He⁺ in a spherical cavity with a screening cloud and a Robin wall: local-energy bounds

In atomic units, H = −½∇² − 2/r + 3 − r² acts in the 3D continuum region r < 1, with ∂ψ/∂r = −2ψ at r = 1. The terms after the first two are the potential of a uniform cloud of charge −2 that fills the ball. Bound E, the second level with ℓ = 0, from both sides. Levels are counted within that sector.

Bounds are rounded outwards (lower ones down, upper ones up). Gaps come from the printed numbers.

Put r = x and write the radial function as f(x). On 0 < x < 1,
  Hf = [−x f″ − 2f′ − (4 − 6x + 2x³)f]/(2x).
The boundary condition is f′(1) = −2f(1). Any such f with one simple node and a bounded local energy e = Hf/f is the second eigenfunction of H − e, with eigenvalue 0, so E lies between the extremes of e. The node is put at x = 4/7. For e to stay finite, f needs f′(0) = −2f(0) (the cusp) and f″(4/7) = −(7/2)f′(4/7).

The simplest choice is f = 10112 − 20224x − 7920x² + 28126x³ − 11417x⁴ = (4 − 7x)(2528 − 632x − 3086x² + 1631x³). Then e = (23636 − 12034x − 15048x² + 5525x³ + 3086x⁴ − 1631x⁵)/(2528 − 632x − 3086x² + 1631x³), which is least at x = 1 and greatest at x = 0, so 1178/147 ≤ E ≤ 5909/632.

Degree 6 allows:
  f = (4 − 7x)(304 − 76x − 323x² + 38x³ + 181x⁴ − 70x⁵) = 1216 − 2432x − 760x² + 2413x³ + 458x⁴ − 1547x⁵ + 490x⁶,
  f′ = −2432 − 1520x + 7239x² + 1832x³ − 7735x⁴ + 2940x⁵,
  f″ = −1520 + 14478x + 5496x² − 30940x³ + 14700x⁴,
  2x·Hf = 21584x − 40508x² − 25804x³ + 63920x⁴ − 10124x⁵ − 16068x⁶ + 2024x⁷ + 3094x⁸ − 980x⁹,
  e = (2698 − 342x − 3824x² + 1298x³ + 1006x⁴ − 248x⁵ − 181x⁶ + 70x⁷)/(304 − 76x − 323x² + 38x³ + 181x⁴ − 70x⁵).
Expand both polynomials in x^j(1 − x)^(7 − j):
j | numerator | denominator | ratio
0 | 2698 | 304 | 8.875
1 | 18544 | 2052 | 9.037
2 | 50782 | 5605 | 9.060
3 | 71478 | 7923 | 9.022
4 | 55548 | 6223 | 8.926
5 | 23846 | 2715 | 8.783
6 | 5247 | 612 | 8.574
7 | 477 | 54 | 8.833
The denominators are positive, so f has no other zero and e is a weighted mean of the ratios. Rows 6 and 2, rounded outwards, prove 8.573 ≤ E ≤ 9.061. Subdivision sharpens that to 8.722 ≤ E ≤ 9.015, with e least near x = 0.90.

The next level in the sector is Δ ≈ 18.8 higher. Polynomials that share a numerical solution's node, near x = 0.5745, are fitted to flatten e about its energy. Checked exactly, they give:
degree | lower | upper | gap/Δ | seconds
6 | 8.8773 | 8.8827 | 2.9e-4 | 0.01
8 | 8.88057 | 8.88095 | 2.0e-5 | 0.02
10 | 8.8807712 | 8.8807757 | 2.4e-7 | 0.02

At E ≈ 8.881 the eigenfunction's series begins 1 − 2x − 0.627x² + 2.17x³ − 0.165x⁴ − 0.695x⁵, and f/1216 begins 1 − 2x − 0.625x² + 1.98x³ + 0.377x⁴ − 1.27x⁵. The printed f of degree 6 has ⟨r⟩ ≈ 0.5684, against 0.5644 for the eigenfunction (both uncertified). Its bounds are 0.016 Δ apart, while its mean energy is only 4.7e-5 Δ below E (from unrounded values). With the node held at 4/7, the fit of degree 10 gives only 8.72 ≤ E ≤ 9.04, a gap of 0.017 Δ.

Local-energy bounds on the lowest level at four values of ℓ:
ℓ | lower | upper
0 | 0.626 | 0.627
1 | 4.434 | 4.435
2 | 8.666 | 8.667
3 | 13.904 | 13.905
So E lies above the lowest levels of ℓ = 0, 1 and 2, and below every level of ℓ = 3.